Extinction rate of an epidemic with temporary immunity

Each site of an infinite chain is empty (0) or holds a particle (infected, I, or recovered and immune, R). Strings of adjacent sites change as follows:
I → R at rate 1
R → 0 at rate 2
I0 → II and 0I → II at rate 0.25 each
I → 0 at rate 0.5
IR → II and RI → II at rate 1 each
Bound the gap α above the empty state: the supremum of the rates at which the mean particle number decays exponentially from every finite start.

Bounds are rounded outwards (lower ones down, upper ones up). Percentages come from the printed bounds.

Let [w] count the occurrences of a pattern w, with * for any site, and let a prime denote the expected rate of change. Empty sites can be eliminated, as in [I0] = [I] − [II] − [IR]. Then
[I]′ = −[I] − 0.5[II] + 0.75[IR] + 0.75[RI]
[R]′ = [I] − 2[R] − [IR] − [RI]
[II]′ = 0.5[I] − 3.5[II] + 0.75[IR] + 0.75[RI] + 0.5[I*I] − 0.5[III] + 1.5[IRI]
[IR]′ = [II] − 4.5[IR] + 0.25[I*R] − 0.25[IIR] − [IRI] + 0.75[IRR]
[RI]′ = [II] − 4.5[RI] − [IRI] + 0.25[R*I] − 0.25[RII] + 0.75[RRI]
[RR]′ = [IR] + [RI] − 4[RR] − [IRR] − [RRI]

Lower bounds. These equations need not close. It is enough to find a combination F, at least a multiple of the particle number, with F′ ≤ −γF in every finite configuration; then α ≥ γ.
- F = 50[I] + 22[R] has F′ = −28[I] − 44[R] − 25[II] + 15.5[IR] + 15.5[RI]. On the configurations I, R, II, IR, RI, RR, −F′/F is 0.56, 2.00, 0.81, 0.78, 0.78, 2.00. In general −F′ − 0.56F = 0.68[R] + 15.5[0R] + 25[II] + 15.5[R0] + 31[RR] ≥ 0, so α ≥ 0.56.
- F = 50[I] + 4[R] − 3[II] + 9[IR] + 9[RI] + 3[RR] = 47[I] + 4[R] + 3[0I] + 9[IR] + 12[RI] + 3[RR] has F′ = −47.5[I] − 8[R] + 3.5[II] − 6.25[IR] − 6.25[RI] − 12[RR] − 1.5[I*I] + 2.25[I*R] + 1.5[III] − 2.25[IIR] − 22.5[IRI] + 3.75[IRR] + 2.25[R*I] − 2.25[RII] + 3.75[RRI]. On the configurations I, R, II, IR, RI, RR, −F′/F is 0.95, 2.00, 0.94, 0.98, 0.98, 2.55. In general −F′ − 0.93F = 0.78[R] + 0.29[II] + 0.97[RR] + [00I] + 2.25[00R] + 0.13[0RI] + 5.87[0RR] + 2.5[I0I] + 0.13[IR0] + 24.26[IRI] + 1.25[R00] + 3.5[R0R] + 5.87[RR0] + 11.74[RRR] ≥ 0, so α ≥ 0.93.

Upper bounds. Ending the process once its particles span more than 2 sites only speeds the decay. The shapes I, R, II, IR, RI, RR then have the generator G = [[−2,1,0.5,0,0,0], [0,−2,0,0,0,0], [1,0,−3.5,1,1,0], [2,0.5,1,−4.75,0,1], [2,0.5,1,0,−4.75,1], [0,4,0,0,0,−4]]. The vector f = (18, 0, 24, 17, 17, 0) has −Gf = (24, 0, 32, 20.75, 20.75, 0) ≤ 1.34f, so α ≤ 1.34. Widths 1, 2, 3, 5, 7 with f optimized give 2.00, 1.33, 1.113, 1.027, 1.0187 (the last in 2 s).

An F with F′ ≥ −γF likewise gives α ≤ γ. Linear programs over the patterns up to each length, verified in integers, give:
length | α ≥ | α ≤ | seconds
1 | 0.563 | 1.50 | 0.2
2 | 0.944 | 1.072 | 0.2
3 | 1.0097 | 1.0237 | 0.2
4 | 1.0149 | 1.0182 | 0.6
5 | 1.0150 | 1.0180 | 8

So 1.0150 ≤ α ≤ 1.0180, a width of 0.29% of the upper bound. Counts of single sites reach 55% of the upper bound.